# Second-order perturbation theory made rigorous with dressed annihilators: one C–O σ bond and two lone pairs of the molecule COC1=CN1

The molecule C₃H₅NO (SMILES COC1=CN1, with its heavy atoms numbered from the left). Bond lengths in Å: O–C3 1.31. We keep 6 electrons in 4 localized RHF/6-31G orbitals, and freeze the other 32. Filled in the mean field: 1 = σ(O–C3), 2 = sp(O), 3 = p(O). Empty: 4 = σ*(O–C3).

H = Σ h_pq E_pq + ½ Σ (pq|rs) (E_pq E_rs − δ_qr E_ps), where E_pq = a†_p↑ a_q↑ + a†_p↓ a_q↓. It is defined by these rounded integrals, in units of 10 millihartree, with h_pq = h_qp and (pq|rs) = (qp|rs) = (rs|pq). Any others are zero.
h11 = −433, h22 = −411, h33 = −382, h44 = −288, h12 = −30, h14 = −68, h24 = −7, h34 = −1
(11|11) = 84, (11|22) = 59, (11|33) = 64, (11|44) = 75, (22|22) = 89, (22|33) = 69, (22|44) = 57, (33|33) = 73, (33|44) = 59, (44|44) = 72
(12|12) = 3, (13|13) = 6, (14|14) = 19, (23|23) = 8, (24|24) = 4, (34|34) = 3
(11|12) = 2, (11|14) = 9, (11|24) = 5, (22|12) = 4, (22|14) = 17, (22|24) = −1, (33|12) = 3, (33|14) = 16, (33|24) = 1, (44|12) = 1, (44|14) = 5, (44|24) = 4
(12|14) = 3, (12|24) = 2, (13|23) = 4, (13|34) = 3, (14|24) = −1, (23|34) = 2

Proved bounds are rounded outwards, and the gaps between them come from the printed numbers. Means, estimates and other approximate numbers below are rounded one at a time, so a list of them can miss its exact total in the last digit, and one that shows as zero may just be small.

The aim is to bound the lowest energy E of 6 electrons from below. The plan, which follows Hastings, is to square operators that annihilate the ground state to first order in the repulsion. Write E12 for E_pq with p = 1 and q = 2, n1 = E11, T12 = E12 + E21, a1 = a_1↑ and |A|² = A†A.

## Normal order about the mean field

The mean-field determinant Φ = |2220⟩ has the energy −1472, which is worked out below. Let i and j run over its filled orbitals and a and b over its empty ones, and count holes and excited electrons by x1 = 2 − n1, x2 = 2 − n2, x3 = 2 − n3 and x4 = n4. Then
H = −1472 + F + V + V† + W,
where V = ½ Σ (ia|jb) E_ai E_bj excites two electrons:
V = 9.5 E41² − E41E42 + 2 E42² + 1.5 E43²
W is the rest of the repulsion, written with operators X_pq (p ≤ q) that give zero on Φ: the de-excitations E_ia, the T_ij and T_ab, and δn_p, which is n_p less its value in Φ. It is Σ (pq|rs) X_pq† X_rs, with a factor ½ on each term in which neither X is a de-excitation. That leaves a one-electron operator F. It is the Fock operator, measured from Φ,
112 x1 + 77 x2 + 57 x3 + 68 x4 − 22 T12 + 2 T14 − T24 − T34
less the self-repulsion that W gives to a single hole or excited electron, which is ½ Σ_k (ik|kj) or ½ Σ_c (ac|cb), summed over the orbitals on its own side:
F = 65.5 x1 + 27 x2 + 13.5 x3 + 32 x4 − 17 T12 + 2 T14 − T24 − T34

## A trial state

H is small enough to diagonalize numerically, so we use the ground state and its energy to choose a short trial state, allowing up to seven configurations and 26 determinants in all. For an upper bound, mix these configurations, where |↑22↓⟩ means a†_1↑ a†_2↑ a†_2↓ a†_3↑ a†_3↓ a†_4↓ acting on the vacuum, and so on:
φ1 = |2220⟩
φ2 = |0222⟩
φ3 = |↑22↓⟩ − |↓22↑⟩
φ4 = |2022⟩
φ5 = |↑↓22⟩ − |↓↑22⟩
φ6 = |2202⟩
φ7 = |2↑2↓⟩ − |2↓2↑⟩
The determinant |2220⟩ has the energy −2·433 − 2·411 − 2·382 + 84 + 89 + 73 + 4·59 + 4·64 + 4·69 − 2·3 − 2·6 − 2·8 = −1472. By the Slater–Condon rules, the lower triangle of ⟨φi|H + 1472|φj⟩ is
φ1: 0
φ2: 19, 254
φ3: 4, −4, 286
φ4: 4, 3, −4, 231
φ5: 2, −42, 10, −46, 436
φ6: 3, 6, −6, 8, −8, 165
φ7: −2, −6, 38, 8, 24, −4, 192
Take ψ = 200 φ1 − 15 φ2 − 3 φ3 − 4 φ4 − 3 φ5 − 3 φ6 + 3 φ7. Then ⟨ψ|H + 1472|ψ⟩ = −68059 and ⟨ψ|ψ⟩ = 40304, so E ≤ −1472 − 68059/40304 ≤ −1473.68.

For comparison, second-order perturbation theory lowers the energy by Σ (ia|jb)(2 (ia|jb) − (ib|ja))/(ε_a + ε_b − ε_i − ε_j). With the diagonal of the Fock matrix as ε, and one term for each set of orbitals, that is 361/360 + 2/325 + 16/290 + 9/250 ≈ 1.10. It is an estimate, and not a bound in either direction.

## Dropping the rest of the repulsion

W gives zero on Φ, so dropping it costs nothing at first order. But it has to be nonnegative, and the factor ½, or the rounding of the integrals, can spoil that. Add a little of some |X|², and pay for that out of F, using |E_ia|² ≤ x_i + x_a, δn_p² ≤ 2 x_p, and T_pq² ≤ 2 x_p + 2 x_q for two filled or two empty orbitals. Where W has some to spare, it can give to F instead, because an integer q has q² ≥ ±q. We tune these amounts numerically for the best bound, together with the weights of the squares in the next section.

Since the δn add up to zero, δn4 can be eliminated, and an exact Cholesky factorization of the coefficients then shows that
W + 0.8 T12² + 0.5|E24|² − δn1² − 5.1 δn2² − 2.8 δn3² − 2(δn1 + δn4)² ≥ 0.
Use (δn1 + δn4)² ≥ −x1 + x4. The terms after W are at most 2.6 x1 − 3 x2 − 2.8 x3 − 1.5 x4, which comes out of F.

## Dressing the annihilators

To first order the ground state is (1 − ½ Σ t_iajb E_ai E_bj) Φ, for some amplitudes t. To that order it is annihilated by a_a + θ_a and by a_i† + θ_i, where
θ_a = Σ t_iajb a_i E_bj (summed over i, j, b) and θ_i = −Σ t_iajb a_a† E_bj (summed over a, j, b).
Square each of these with a weight w_p, and add its partner w_p |θ_p†|², and the same for spin down. The squares contain w_p x_p, which comes out of F. Their cross terms add up to exactly V + V† if
t_iajb = (ia|jb)/(w_i + w_a + w_j + w_b).
What remains is the anticommutator w_p (θ†θ + θθ†), in which the partner has cancelled the terms with six fermion operators. To bound it, expand θ = Σ c_m m, where each m is a different product of three operators that create holes or excited electrons. Each m†m + mm† is at most 1. If m and m′ have no factor in common, m† anticommutes with m′. If they share one or two factors, their cross terms are at most ½ |c c′| or |c c′| times the number of holes and excited electrons in the spin orbitals that they don't share.

The constants add up to the second-order formula with w_a in place of ε_a and −w_i in place of ε_i, so the weights should be as large as F allows. Its coefficients of x, after paying for W, are (62.9, 30, 16.3, 33.5). There are as many holes as excited electrons, so a chemical potential can move any amount from one side to the other. Only the sums w_i + w_a matter, and the tightest limit is about w3 + w4 ≤ 49.8. It can be worth exceeding a limit, but then the leftover one-electron operator goes negative, and that is paid for below. To avoid that, some must also be kept back for the cross terms, and a term b T_pq between two filled or two empty orbitals needs the amounts kept back from them to have a product of about b² or more. We alternate between tuning and adjusting what is kept back for the cross terms, and stop after three adjustments. Tuning the weights numerically, together with the changes to W, gives
w1 = 58, w2 = 12, w3 = 17, w4 = 12
The second-order formula then gives 361/140 + 2/94 + 16/48 + 9/58 ≈ 3.09.
With Σ for the sum over the two spins, and rounding up,
θ1 = −(19/140) a4†E41 + (1/94) a4†E42
58 Σ (θ1†θ1 + θ1θ1†) ≤ 2.15 + 0.09 x1 + 0.09 x2
θ2 = (1/94) a4†E41 − (4/48) a4†E42
12 Σ (θ2†θ2 + θ2θ2†) ≤ 0.17 + 0.02 x1 + 0.02 x2
θ3 = −(3/58) a4†E43
17 Σ (θ3†θ3 + θ3θ3†) ≤ 0.1
θ4 = (19/140) a1E41 − (1/94) a1E42 − (1/94) a2E41 + (4/48) a2E42 + (3/58) a3E43
12 Σ (θ4†θ4 + θ4θ4†) ≤ 0.68 + 0.29 x1 + 0.26 x2 + 0.15 x3

Subtracting all this leaves the one-electron operator
4.5 x1 + 17.63 x2 − 0.85 x3 + 21.5 x4 − 17 T12 + 2 T14 − T24 − T34
It is zero in Φ. Filling the lowest eigenvectors of its matrix, with their eigenvalues bounded in exact arithmetic, shows that it is never below −0.77. Hence
E ≥ −1472 − 2.15 − 0.17 − 0.1 − 0.68 − 0.77 = −1475.87

The lower bound is at most 2.19 below the upper bound. Evaluating each nonnegative part in ψ shows where that slack lies.

| part | slack |
| --- | --- |
| the squares of the dressed operators | 0.83 |
| their partners | 0.02 |
| the bounds on the anticommutators | 0.02 |
| the dropped W, and the bounds on the terms added to it | 0.43 |
| the leftover one-electron operator | 0.88 |
| rounding of the total and of the rows above | 0.01 |

We also tried keeping parts of |E14|² and |E24|² back from W and dressing them too, but that raised the bound by only about 0.05, so we stay with the simpler proof. For such a try we roughly estimate each de-excitation's gain, and take up to four, in the order of their orbitals, from those whose estimates are over 8% of the largest.

## Result

So −1475.87 ≤ E ≤ −1473.68 is proved for this Hamiltonian. The window is 2.19 wide (about 22 millihartree), against the 1.68 by which the upper bound lies below the mean-field determinant. Diagonalizing in floating point gives E ≈ −1473.72, which isn't part of the proof.

# The same method for one C–O σ bond and two lone pairs of the molecule COC1=CN1 with its C3–C4 bond stretched to 1.50 Å

The molecule C₃H₅NO (SMILES COC1=CN1, with its heavy atoms numbered from the left), with its C3–C4 bond stretched from 1.29 to 1.50 Å. Bond lengths in Å: O–C3 1.28. We keep 6 electrons in 4 localized RHF/6-31G orbitals, and freeze the other 32. Filled in the mean field: 1 = σ(O–C3), 2 = sp(O), 3 = p(O). Empty: 4 = σ*(O–C3).

H = Σ h_pq E_pq + ½ Σ (pq|rs) (E_pq E_rs − δ_qr E_ps), where E_pq = a†_p↑ a_q↑ + a†_p↓ a_q↓. It is defined by these rounded integrals, in units of 10 millihartree, with h_pq = h_qp and (pq|rs) = (qp|rs) = (rs|pq). Any others are zero.
h11 = −445, h22 = −413, h33 = −383, h44 = −288, h12 = −28, h13 = −3, h14 = −65, h24 = −7
(11|11) = 86, (11|22) = 60, (11|33) = 65, (11|44) = 75, (22|22) = 90, (22|33) = 68, (22|44) = 56, (33|33) = 70, (33|44) = 59, (44|44) = 72
(12|12) = 3, (13|13) = 7, (14|14) = 18, (23|23) = 8, (24|24) = 4, (34|34) = 3
(11|12) = 2, (11|13) = 1, (11|14) = 9, (11|24) = 5, (22|12) = 4, (22|14) = 17, (22|24) = −1, (33|12) = 3, (33|14) = 14, (33|24) = 1, (44|12) = 1, (44|13) = 1, (44|14) = 4, (44|24) = 4
(12|14) = 3, (12|24) = 2, (13|23) = 4, (13|34) = 2, (14|24) = −1, (23|34) = 2

The aim is to bound the lowest energy E of 6 electrons from below.

## Normal order about the mean field

The mean-field determinant Φ = |2220⟩ has the energy −1500, which is worked out below. Let i and j run over its filled orbitals and a and b over its empty ones, and count holes and excited electrons by x1 = 2 − n1, x2 = 2 − n2, x3 = 2 − n3 and x4 = n4. Then
H = −1500 + F + V + V† + W,
where V = ½ Σ (ia|jb) E_ai E_bj excites two electrons:
V = 9 E41² − E41E42 + 2 E42² + 1.5 E43²
W is the rest of the repulsion, written with operators X_pq (p ≤ q) that give zero on Φ: the de-excitations E_ia, the T_ij and T_ab, and δn_p, which is n_p less its value in Φ. That leaves a one-electron operator F. It is the Fock operator, measured from Φ,
119 x1 + 78 x2 + 62 x3 + 67 x4 − 20 T12 − 2 T13 + 2 T14 − T24
less the self-repulsion that W gives to a single hole or excited electron, which is ½ Σ_k (ik|kj) or ½ Σ_c (ac|cb), summed over the orbitals on its own side:
F = 71 x1 + 27.5 x2 + 19.5 x3 + 31 x4 − 15 T12 − 1.5 T13 + 2 T14 − T24

## A trial state

H is small enough to diagonalize numerically, so we use the ground state and its energy to choose a short trial state, allowing up to seven configurations and 26 determinants in all. For an upper bound, mix these configurations, where |↑22↓⟩ means a†_1↑ a†_2↑ a†_2↓ a†_3↑ a†_3↓ a†_4↓ acting on the vacuum, and so on:
φ1 = |2220⟩
φ2 = |0222⟩
φ3 = |↑22↓⟩ − |↓22↑⟩
φ4 = |2022⟩
φ5 = |↑↓22⟩ − |↓↑22⟩
φ6 = |2202⟩
The determinant |2220⟩ has the energy −2·445 − 2·413 − 2·383 + 86 + 90 + 70 + 4·60 + 4·65 + 4·68 − 2·3 − 2·7 − 2·8 = −1500. By the Slater–Condon rules, the lower triangle of ⟨φi|H + 1500|φj⟩ is
φ1: 0
φ2: 18, 266
φ3: 4, −6, 294
φ4: 4, 3, −4, 236
φ5: 2, −38, 10, −42, 452
φ6: 3, 7, −4, 8, −8, 170
Take ψ = 200 φ1 − 14 φ2 − 3 φ3 − 4 φ4 − 2 φ5 − 3 φ6. Then ⟨ψ|H + 1500|ψ⟩ = −57636 and ⟨ψ|ψ⟩ = 40247, so E ≤ −1500 − 57636/40247 ≤ −1501.43.

For comparison, second-order perturbation theory lowers the energy by Σ (ia|jb)(2 (ia|jb) − (ib|ja))/(ε_a + ε_b − ε_i − ε_j). With the diagonal of the Fock matrix as ε, and one term for each set of orbitals, that is 324/372 + 2/331 + 16/290 + 9/258 ≈ 0.97.

## Dropping the rest of the repulsion

W gives zero on Φ, so dropping it costs nothing at first order. But it has to be nonnegative, and the factor ½, or the rounding of the integrals, can spoil that. Add a little of some |X|², and pay for that out of F, using |E_ia|² ≤ x_i + x_a, δn_p² ≤ 2 x_p, and T_pq² ≤ 2 x_p + 2 x_q for two filled or two empty orbitals. Where W has some to spare, it can give to F instead, because an integer q has q² ≥ ±q.

Since the δn add up to zero, δn4 can be eliminated, and an exact Cholesky factorization of the coefficients then shows that
W + 0.8 T12² + 0.6|E24|² − 0.9 δn1² − 6.5 δn2² − 2.1(δn1 + δn4)² ≥ 0.
Use (δn1 + δn4)² ≥ −x1 + x4. The terms after W are at most 2.8 x1 − 4.3 x2 − 1.5 x4, which comes out of F.

## Dressing the annihilators

The constants add up to the second-order formula with w_a in place of ε_a and −w_i in place of ε_i, so the weights should be as large as F allows. Its coefficients of x, after paying for W, are (68.2, 31.8, 19.5, 32.5). Only the sums w_i + w_a matter, and the tightest limit is about w3 + w4 ≤ 52. It can be worth exceeding a limit, but then the leftover one-electron operator goes negative, and that is paid for below. Tuning the weights numerically, together with the changes to W, gives
w1 = 60, w2 = 13, w3 = 32, w4 = 13
The second-order formula then gives 324/146 + 2/99 + 16/52 + 9/90 ≈ 2.65.
With Σ for the sum over the two spins, and rounding up,
θ1 = −(18/146) a4†E41 + (1/99) a4†E42
60 Σ (θ1†θ1 + θ1θ1†) ≤ 1.84 + 0.08 x1 + 0.08 x2
θ2 = (1/99) a4†E41 − (4/52) a4†E42
13 Σ (θ2†θ2 + θ2θ2†) ≤ 0.16 + 0.02 x1 + 0.02 x2
θ3 = −(3/90) a4†E43
32 Σ (θ3†θ3 + θ3θ3†) ≤ 0.08
θ4 = (18/146) a1E41 − (1/99) a1E42 − (1/99) a2E41 + (4/52) a2E42 + (3/90) a3E43
13 Σ (θ4†θ4 + θ4θ4†) ≤ 0.59 + 0.24 x1 + 0.22 x2 + 0.1 x3

Subtracting all this leaves the one-electron operator
7.86 x1 + 18.48 x2 − 12.6 x3 + 19.5 x4 − 15 T12 − 1.5 T13 + 2 T14 − T24
It is zero in Φ. Filling the lowest eigenvectors of its matrix, with their eigenvalues bounded in exact arithmetic, shows that it is never below −0.59. Hence
E ≥ −1500 − 1.84 − 0.16 − 0.08 − 0.59 − 0.59 = −1503.26

The lower bound is at most 1.83 below the upper bound.

| part | slack |
| --- | --- |
| the squares of the dressed operators | 0.64 |
| their partners | 0.01 |
| the bounds on the anticommutators | 0.03 |
| the dropped W, and the bounds on the terms added to it | 0.39 |
| the leftover one-electron operator | 0.75 |
| rounding of the total and of the rows above | 0.01 |

We also tried keeping parts of |E14|² and |E24|² back from W and dressing them too, but that raised the bound by only about 0.02, so we stay with the simpler proof.

## Result

So −1503.26 ≤ E ≤ −1501.43 is proved for this Hamiltonian. The window is 1.83 wide (about 18 millihartree), against the 1.43 by which the upper bound lies below the mean-field determinant. Diagonalizing in floating point gives E ≈ −1501.47, which isn't part of the proof.

# The same method for two C–H σ bonds of the molecule C=NOC

The molecule C₂H₅NO (SMILES C=NOC, with its heavy atoms numbered from the left). Bond lengths in Å: C4–H7, C4–H8 1.09. We keep 4 electrons in 4 localized RHF/6-31G orbitals, and freeze the other 28. Filled in the mean field: 1 = σ(C4–H7), 2 = σ(C4–H8). Empty: 3 = σ*(C4–H7), 4 = σ*(C4–H8).

H = Σ h_pq E_pq + ½ Σ (pq|rs) (E_pq E_rs − δ_qr E_ps), where E_pq = a†_p↑ a_q↑ + a†_p↓ a_q↓. It is defined by these rounded integrals, in millihartree, with h_pq = h_qp and (pq|rs) = (qp|rs) = (rs|pq). Any others are zero.
h11 = −2201, h22 = −2197, h33 = −1324, h44 = −1315, h12 = −146, h13 = −175, h14 = −56, h23 = −57, h24 = −178, h34 = −30
(11|11) = 690, (11|22) = 412, (11|33) = 634, (11|44) = 413, (22|22) = 691, (22|33) = 417, (22|44) = 638, (33|33) = 630, (33|44) = 417, (44|44) = 639
(12|12) = 18, (13|13) = 158, (14|14) = 20, (23|23) = 21, (24|24) = 159, (34|34) = 20
(11|12) = 19, (11|13) = −2, (11|14) = 8, (11|23) = 27, (11|24) = 97, (11|34) = 6, (22|12) = 21, (22|13) = 97, (22|14) = 28, (22|23) = 9, (22|34) = 7, (33|12) = 13, (33|13) = −13, (33|14) = 4, (33|23) = 20, (33|24) = 101, (33|34) = 1, (44|12) = 13, (44|13) = 100, (44|14) = 21, (44|23) = 5, (44|24) = −17, (44|34) = 2
(12|13) = 7, (12|14) = 17, (12|23) = 17, (12|24) = 7, (12|34) = 15, (13|14) = 3, (13|23) = −4, (13|24) = 42, (13|34) = −5, (14|23) = 15, (14|24) = −5, (14|34) = 18, (23|24) = 4, (23|34) = 18, (24|34) = −5

The aim is to bound the lowest energy E of 4 electrons from below.

## Normal order about the mean field

The mean-field determinant Φ = |2200⟩ has the energy −5803, which is worked out below. Let i and j run over its filled orbitals and a and b over its empty ones, and count holes and excited electrons by x1 = 2 − n1, x2 = 2 − n2, x3 = n3 and x4 = n4. Then
H = −5803 + F + V + V† + W,
where V = ½ Σ (ia|jb) E_ai E_bj excites two electrons:
V = 79 E31² + 3 E31E41 − 4 E31E32 + 42 E31E42 + 10 E41² + 15 E41E32 − 5 E41E42 + 10.5 E32² + 4 E32E42 + 79.5 E42²
W is the rest of the repulsion, written with operators X_pq (p ≤ q) that give zero on Φ: the de-excitations E_ia, the T_ij and T_ab, and δn_p, which is n_p less its value in Φ. That leaves a one-electron operator F. It is the Fock operator, measured from Φ,
705 x1 + 700 x2 + 599 x3 + 608 x4 − 106 T12 + T14 − T23 − T24 − 11 T34
less the self-repulsion that W gives to a single hole or excited electron, which is ½ Σ_k (ik|kj) or ½ Σ_c (ac|cb), summed over the orbitals on its own side:
F = 351 x1 + 345.5 x2 + 274 x3 + 278.5 x4 − 86 T12 + T14 − T23 − T24 − 12.5 T34

## A trial state

H is small enough to diagonalize numerically, so we use the ground state and its energy to choose a short trial state, allowing up to seven configurations and 26 determinants in all. For an upper bound, mix these configurations, where |↑↓02⟩ means a†_1↑ a†_2↓ a†_4↑ a†_4↓ acting on the vacuum, and so on:
φ1 = |2200⟩
φ2 = |2002⟩
φ3 = |0220⟩
φ4 = |↑↑↓↓⟩ + |↑↓↑↓⟩ − 2|↑↓↓↑⟩ − 2|↓↑↑↓⟩ + |↓↑↓↑⟩ + |↓↓↑↑⟩
φ5 = |0022⟩
φ6 = |↑↓02⟩ − |↓↑02⟩
φ7 = |↑↓20⟩ − |↓↑20⟩
The determinant |2200⟩ has the energy −2·2201 − 2·2197 + 690 + 691 + 4·412 − 2·18 = −5803. By the Slater–Condon rules, the lower triangle of ⟨φi|H + 5803|φj⟩ is
φ1: 0
φ2: 159, 1712
φ3: 158, 0, 1708
φ4: −252, −162, −162, 22002
φ5: 0, 158, 159, −252, 3422
φ6: 10, −192, 0, −114, −8, 3534
φ7: 8, 0, −190, −114, −10, 40, 3480
Take ψ = 100 φ1 − 9 φ2 − 9 φ3 + φ4 + φ5 − φ6 − φ7. Then ⟨ψ|H + 5803|ψ⟩ = −321824 and ⟨ψ|ψ⟩ = 10179, so E ≤ −5803 − 321824/10179 ≤ −5834.6.

For comparison, second-order perturbation theory lowers the energy by Σ (ia|jb)(2 (ia|jb) − (ib|ja))/(ε_a + ε_b − ε_i − ε_j). With the diagonal of the Fock matrix as ε, and one term for each set of orbitals, that is 24964/2608 + 18/2617 + 32/2603 + 5436/2612 + 400/2626 + 50/2621 + 441/2598 + 32/2607 + 25281/2616 ≈ 21.7.

## Dropping the rest of the repulsion

W gives zero on Φ, so dropping it costs nothing at first order. But it has to be nonnegative, and the factor ½, or the rounding of the integrals, can spoil that. Here |E14|² has the coefficient 20, T34² has 10 and each of their cross terms 18, whose square is more than the product. Add a little of some |X|², and pay for that out of F, using |E_ia|² ≤ x_i + x_a, δn_p² ≤ 2 x_p, and T_pq² ≤ 2 x_p + 2 x_q for two filled or two empty orbitals. Where W has some to spare, it can give to F instead, because an integer q has q² ≥ ±q.

Since the δn add up to zero, δn4 can be eliminated, and an exact Cholesky factorization of the coefficients then shows that
W + 15 δn3² + 14 δn4² + 7 T12² + 20|E14|² + 18|E23|² + 7 T34² − 33 δn1² − 34 δn2² ≥ 0.
The terms after W are at most x1 − 2 x2 + 62 x3 + 62 x4, which comes out of F.

## Dressing the annihilators

The constants add up to the second-order formula with w_a in place of ε_a and −w_i in place of ε_i, so the weights should be as large as F allows. Its coefficients of x, after paying for W, are (350, 347.5, 212, 216.5). Only the sums w_i + w_a matter, and the tightest limit is about w2 + w3 ≤ 559.5. It can be worth exceeding a limit, but then the leftover one-electron operator goes negative, and that is paid for below. Tuning the weights numerically, together with the changes to W, gives
w1 = 218, w2 = 214, w3 = 214, w4 = 215
The second-order formula then gives 24964/864 + 18/865 + 32/860 + 5436/861 + 400/866 + 50/862 + 441/856 + 32/857 + 25281/858 ≈ 65.8.
With Σ for the sum over the two spins, and rounding up,
θ1 = −(158/864) a3†E31 − (3/865) a3†E41 + (4/860) a3†E32 − (42/861) a3†E42 − (3/865) a4†E31 − (20/866) a4†E41 − (15/861) a4†E32 + (5/862) a4†E42
218 Σ (θ1†θ1 + θ1θ1†) ≤ 16.5 + 2.5 x1 + 3.1 x2 + 4 x3 + 4.2 x4
θ2 = (4/860) a3†E31 − (15/861) a3†E41 − (21/856) a3†E32 − (4/857) a3†E42 − (42/861) a4†E31 + (5/862) a4†E41 − (4/857) a4†E32 − (159/858) a4†E42
214 Σ (θ2†θ2 + θ2θ2†) ≤ 16.6 + 3.1 x1 + 2.6 x2 + 4.4 x3 + 4.2 x4
θ3 = (158/864) a1E31 + (3/865) a1E41 − (4/860) a1E32 + (42/861) a1E42 − (4/860) a2E31 + (15/861) a2E41 + (21/856) a2E32 + (4/857) a2E42
214 Σ (θ3†θ3 + θ3θ3†) ≤ 16.2 + 4.1 x1 + 4.3 x2 + 2.5 x3 + 3 x4
θ4 = (3/865) a1E31 + (20/866) a1E41 + (15/861) a1E32 − (5/862) a1E42 + (42/861) a2E31 − (5/862) a2E41 + (4/857) a2E32 + (159/858) a2E42
215 Σ (θ4†θ4 + θ4θ4†) ≤ 16.7 + 4.4 x1 + 4.2 x2 + 3.1 x3 + 2.6 x4

Subtracting all this leaves the one-electron operator
117.9 x1 + 119.3 x2 − 16 x3 − 12.5 x4 − 86 T12 + T14 − T23 − T24 − 12.5 T34
It is zero in Φ. Filling the lowest eigenvectors of its matrix, with their eigenvalues bounded in exact arithmetic, shows that it is never below −0.8. Hence
E ≥ −5803 − 16.5 − 16.6 − 16.2 − 16.7 − 0.8 = −5869.8

The lower bound is at most 35.2 below the upper bound.

| part | slack |
| --- | --- |
| the squares of the dressed operators | 18.4 |
| their partners | 0.6 |
| the bounds on the anticommutators | 1.2 |
| the dropped W, and the bounds on the terms added to it | 11.0 |
| the leftover one-electron operator | 3.9 |
| rounding of the total and of the rows above | 0.1 |

We also tried keeping parts of |E13|² and |E24|² back from W and dressing them too, but that raised the bound by only about 0.7, so we stay with the simpler proof.

## Result

So −5869.8 ≤ E ≤ −5834.6 is proved for this Hamiltonian. The window is 35.2 millihartree wide, against the 31.6 by which the upper bound lies below the mean-field determinant. Diagonalizing in floating point gives E ≈ −5835.1, which isn't part of the proof.